Quantum bond vibrations in an acyclic C₁₂H₁₄ skeleton

In a Su–Schrieffer–Heeger model without Coulomb terms, 12 π electrons in all, each of spin ½, move on 12 carbon atoms, bonded along 1–2–3–4–5–6–7–8–9, 3–12, 4–10–11. The one-electron matrix h has −t on each of the 11 bonds, and each t is the coordinate of its own untruncated oscillator, with the potential (t − 1)²/κ and the quantum ω. In units of an unstrained bond's hopping, κ = 0.8 and ω = 0.1. Enclose the ground energy E, counted from the free oscillators' zero-point energy.

Bounds are rounded outwards (lower ones down, upper ones up), and both terms of a bond's energy are rounded so as to lower it. The tables' gaps come from the printed numbers.

At t = 1, det(x + h) = (x − 1)(x + 1)(x¹⁰ − 10x⁸ + 33x⁶ − 41x⁴ + 15x² − 1). The occupied Hückel levels are −2.159, −1.711, −1.365, −1.000, −0.679, −0.292, which before rounding give −14.413. A Lewis structure that doubles 1–2, 3–12, 4–5, 6–7, 8–9, 10–11, at t = 1.8, gives E ≤ −6·2.8 = −16.8.

At any geometry the electrons' energy is at least −tr|X|, with X = h − μ, and tr|X| ≤ tr(A + XA⁻¹X)/2 for every matrix A > 0. That is quadratic in the t's, so H lies above a set of softened harmonic oscillators. For μ = 0 and a diagonal A, each atom adds −A/2. A bond gains −ct², with c the mean of 1/A on its two atoms, and its ground energy is −c/(1 − κc) + (ω/2)(√(1 − κc) − 1).
A = 2.2, as in McClelland's bound, gives E ≥ −12·1.1 − 11(0.7143 + 0.0102) = −21.1695. Better, take A = 1.7 on the four atoms with one bond, 2.2 on the six atoms with two bonds and 2.6 on the two atoms with three bonds:
three bonds of type 1–2: c = 195/374, 1 − κc = 109/187, energy −0.8945 − 0.0119
one bond of type 1–3: c = 215/442, 1 − κc = 135/221, energy −0.7963 − 0.011
three bonds of type 2–2: c = 5/11, 1 − κc = 7/11, energy −0.7143 − 0.0102
three bonds of type 2–3: c = 60/143, 1 − κc = 95/143, energy −0.6316 − 0.0093
one bond of type 3–3: c = 5/13, 1 − κc = 9/13, energy −0.5556 − 0.0084
So E ≥ −(4·1.7 + 6·2.2 + 2·2.6)/2 − 3·0.9064 − 1·0.8073 − 3·0.7245 − 3·0.6409 − 1·0.564 = −20.7867.

From above, relaxing the bonds to t = 1 + κp, with p the bond order, moves the levels to −3.12, −2.58, −2.17, −1.64, −1.29, −0.67, at an elastic cost of 4.314. From the unrounded levels, that determinant gives E ≤ −18.616, and mixing in states with one phonon and one electron–hole pair gives E ≤ −18.647 (30 ms). The unrounded levels' HOMO–LUMO gap goes from 0.584 to 1.338. The tables give upper minus lower bound relative to the upper bound's gain over Hückel, here 4.234. The choice A = |X|, with μ at the Fermi level, makes the inequality exact at one geometry. At the relaxed one its diagonal is 1.66, 2.07, 2.33, 2.19, 1.90, 1.99, 1.90, 2.10, 1.59, 2.08, 1.62, 1.50. The first two rows are worked above, and each later bound is a separate certificate with a full matrix A.
A | E ≥ | gap
a number | −21.1695 | 60%
by number of bonds | −20.7867 | 51%
|X| with every t ≈ 1.52 | −22.087 | 81%
|X| at the relaxed geometry | −18.791 | 3.4%
optimized (8 ms) | −18.788 | 3.3%

At the relaxed geometry the comparison potential touches the true one and is convex, so for classical nuclei that geometry is the global minimum (to 10⁻⁶ in energy). The optimized A leaves frequencies of 0.51, 0.57, 0.60, 0.61, 0.66, 0.69, 0.76, 0.77, 0.80, 0.81, 0.83 times ω. Against the determinant it loses 0.172, 1.2% of that in the potential's minimum and 98.8% in zero-point energy, while the phonon admixture gains 0.031. Uncertified:
bonds | Hückel p | relaxed t | mean t in the lower bound
1–2 | 0.91 | 1.76 | 1.75
2–3 | 0.41 | 1.26 | 1.26
3–4 | 0.41 | 1.27 | 1.28
3–12 | 0.81 | 1.70 | 1.69
4–5 | 0.69 | 1.63 | 1.61
4–10 | 0.45 | 1.29 | 1.29
5–6 | 0.56 | 1.35 | 1.37
6–7 | 0.74 | 1.67 | 1.65
7–8 | 0.50 | 1.31 | 1.32
8–9 | 0.86 | 1.73 | 1.72
10–11 | 0.88 | 1.74 | 1.73

one change | range of relaxed t | E ≥, relaxed A | E ≥, optimized A | E ≤ | gap
ω = 0.03 | as above | −18.669 | −18.669 | −18.625 | 1.0%
ω = 0.3 | as above | −19.138 | −19.120 | −18.702 | 9.7%
ω = 0.5 | as above | −19.486 | −19.439 | −18.750 | 16%
ω = 1 | as above | −20.355 | −20.188 | −18.849 | 30%
κ = 0.1 | 1.04 to 1.09 | −14.957 | −14.957 | −14.931 | 5.0%
κ = 0.2 | 1.08 to 1.18 | −15.501 | −15.500 | −15.453 | 4.5%
κ = 0.3 | 1.11 to 1.28 | −16.046 | −16.045 | −15.977 | 4.3%
κ = 1.2 | 1.35 to 2.15 | −21.017 | −21.015 | −20.834 | 2.8%
κ = 1.5 | 1.40 to 2.44 | −22.706 | −22.704 | −22.502 | 2.5%